Ground-state bootstrap of coupled anharmonic modes

On the whole of ℝ², with ħ = 1, H = ½(p_x² + p_y²) + V and
  V = −2x² + x⁴ + y² + 0.5y⁴ − xy³.
Bound the ground energy E₀ on both sides.

Bounds, including derived ones, are rounded outwards (lower ones down, upper ones up). Widths, growth factors and percentages come from the printed numbers, and keep two significant digits.

The ground state is invariant under (x, y) → (−x, −y). The partial derivatives of V are
  V_x = 4x³ − y³ − 4x
  V_y = −3xy² + 2y³ + 2y
Stationarity, ⟨[H, O]⟩ = 0, gives
  O = xp_x: ⟨p_x²⟩ = 4⟨x⁴⟩ − ⟨xy³⟩ − 4⟨x²⟩
  O = yp_y: ⟨p_y²⟩ = −3⟨xy³⟩ + 2⟨y⁴⟩ + 2⟨y²⟩
  O = xp_y − yp_x: −4⟨x³y⟩ − 3⟨x²y²⟩ + 2⟨xy³⟩ + ⟨y⁴⟩ + 6⟨xy⟩ = 0
So E₀ = ⟨ε⟩, with ε = 3x⁴ − 3xy³ + 1.5y⁴ − 4x² + 2y².

Every state has ⟨O†O⟩ ≥ 0, and the ground state also has ⟨O†[H, O]⟩ ≥ 0, as O cannot lower its energy. For O = ∂_x + W, with a polynomial W, these are ⟨P⟩ ≥ 0 and ⟨N⟩ ≥ 0, where
  P = xV_x + W² − W_x, N = ½V_xx − 2WV_x + 0.5|∇W|², and likewise in the other variables.

From below:
  O = ∂_x + 0.4x − 0.2y: P₁ = 4x⁴ − xy³ − 3.84x² − 0.16xy + 0.04y² − 0.4
  O = ∂_y − 0.2x + y: P₂ = −3xy³ + 2y⁴ + 0.04x² − 0.4xy + 3y² − 1
  ε − 0.5P₁ − 0.5P₂ = x⁴ − xy³ + 0.5y⁴ − 2.1x² + 0.28xy + 0.48y² + 0.7
This equals −0.47 + vᵀGv, where the positive pivots of G's Gaussian elimination show that it is a sum of squares:
  v = (y², xy, x², 1), G = [0.5, −0.5, −0.33, 0.24; −0.5, 0.66, 0, 0.14; −0.33, 0, 1, −1.05; 0.24, 0.14, −1.05, 1.17], pivots ≈ 0.50, 0.16, 0.10, 0.038
Hence E₀ ≥ −0.47.

From above:
  O = ∂_x + 3.21x + 0.244y: N₃ = −25.68x⁴ − 1.952x³y + 6.42xy³ + 0.488y⁴ + 31.68x² + 1.952xy + 3.181818
  O = ∂_y + 0.244x + 2.18y: N₄ = 1.464x²y² + 12.104xy³ − 8.72y⁴ − 3.976xy − 5.72y² + 3.405968
  −ε − 0.154N₃ − 0.289N₄ = 0.95472x⁴ + 0.300608x³y − 0.423096x²y² − 1.486736xy³ + 0.944928y⁴ − 0.87872x² + 0.848456xy − 0.34692y² − 1.474324724
This equals −2.04 + vᵀGv:
  v = (y², xy, x², 1), G = [0.944928, −0.743368, −0.59, −0.17346; −0.743368, 0.756904, 0.150304, 0.424228; −0.59, 0.150304, 0.95472, −0.43936; −0.17346, 0.424228, −0.43936, 0.565675276], pivots ≈ 0.94, 0.17, 0.014, 0.015
Hence E₀ ≤ 2.04.

Give weight 1 to x and y and weight 2 to each momentum. Both conditions, for all O up to a total weight, and stationarity, for products of two such O, form a semidefinite program in the moments. Its least and greatest ⟨H⟩ bound E₀, and its duals are checked exactly. The width between the bounds is relative to the zero-point energy, E₀ − min V ≈ 1.66.

constraints | free moments | lower | upper | width | seconds
⟨V⟩ with position moments only | 8 | −1.0001 | none | — | 0.02
weight 2, without ⟨O†[H, O]⟩ ≥ 0 | 7 | −0.41 | none | — | 0.02
weight 2 (8 operators) | 7 | −0.41 | 1.36 | 1.1 | 0.04
weight 3 (16 operators) | 15 | 0.612 | 0.91 | 0.18 | 0.07
weight 4 (30 operators) | 24 | 0.65667 | 0.747 | 0.054 | 0.2
weight 5 (50 operators) | 39 | 0.6573489 | 0.65789 | 3.3×10⁻⁴ | 0.5
weight 6 (80 operators) | 55 | 0.65735824 | 0.6573615 | 2.0×10⁻⁶ | 2
weight 7 (120 operators) | 79 | 0.65735846 | 0.65735850 | 2.4×10⁻⁸ | 8

Trial states give E₀ ≤ 0.709 (Hartree product) and E₀ ≤ 0.65735847 (44 oscillator states a variable). The bootstrap's upper bound passes the first at weight 5.

With constraints left out at weight 5, each bound's distance from the opposite end of the best interval, [0.65735846, 0.65735847], grows by the factor in brackets:

restriction | lower | upper
momenta appear in no product | 0.602 (×5800) | 1.06 (×760)
⟨O†[H, O]⟩ ≥ 0 only to weight 4, stationarity kept | 0.65667 (×72) | 0.747 (×170)
⟨O†O⟩ only to weight 4 | 0.657277 (×8.5) | 0.670 (×24)
no O of weight 5 acts on x | 0.65675 (×64) | 0.746 (×170)
no O of weight 5 acts on y | 0.65703 (×34) | 0.671 (×26)

The same constraints bound other means. The further columns are uncertified.

mean of | certified at weight 5 | a loose optimum at weight 2, without ⟨O†[H, O]⟩ ≥ 0 | Hartree product state
x² | [0.61914, 0.61937] | 1.215 | 0.58
y² | [0.32297, 0.32305] | 0.51 | 0.27
xy | [0.12221, 0.12233] | 0.21 | 0 within 10⁻⁴
x⁴ | [0.81312, 0.81358] | 1.638 | 0.73
p_x² | [0.63254, 0.63344] | 0.22 | 0.60

The loose optimum has ⟨x⁴⟩/⟨x²⟩² = 1.11, while the true ratio is in [2.119, 2.123]. A Gaussian with variances 0.44 and 0.26 gives E₀ ≤ 0.828, above the best upper bound by 10% of the zero-point energy. The harmonic approximation min V + ½Σω, with min V ≈ −1 and ω ≈ 1.41, 2.83, gives 1.12, which is provably too high.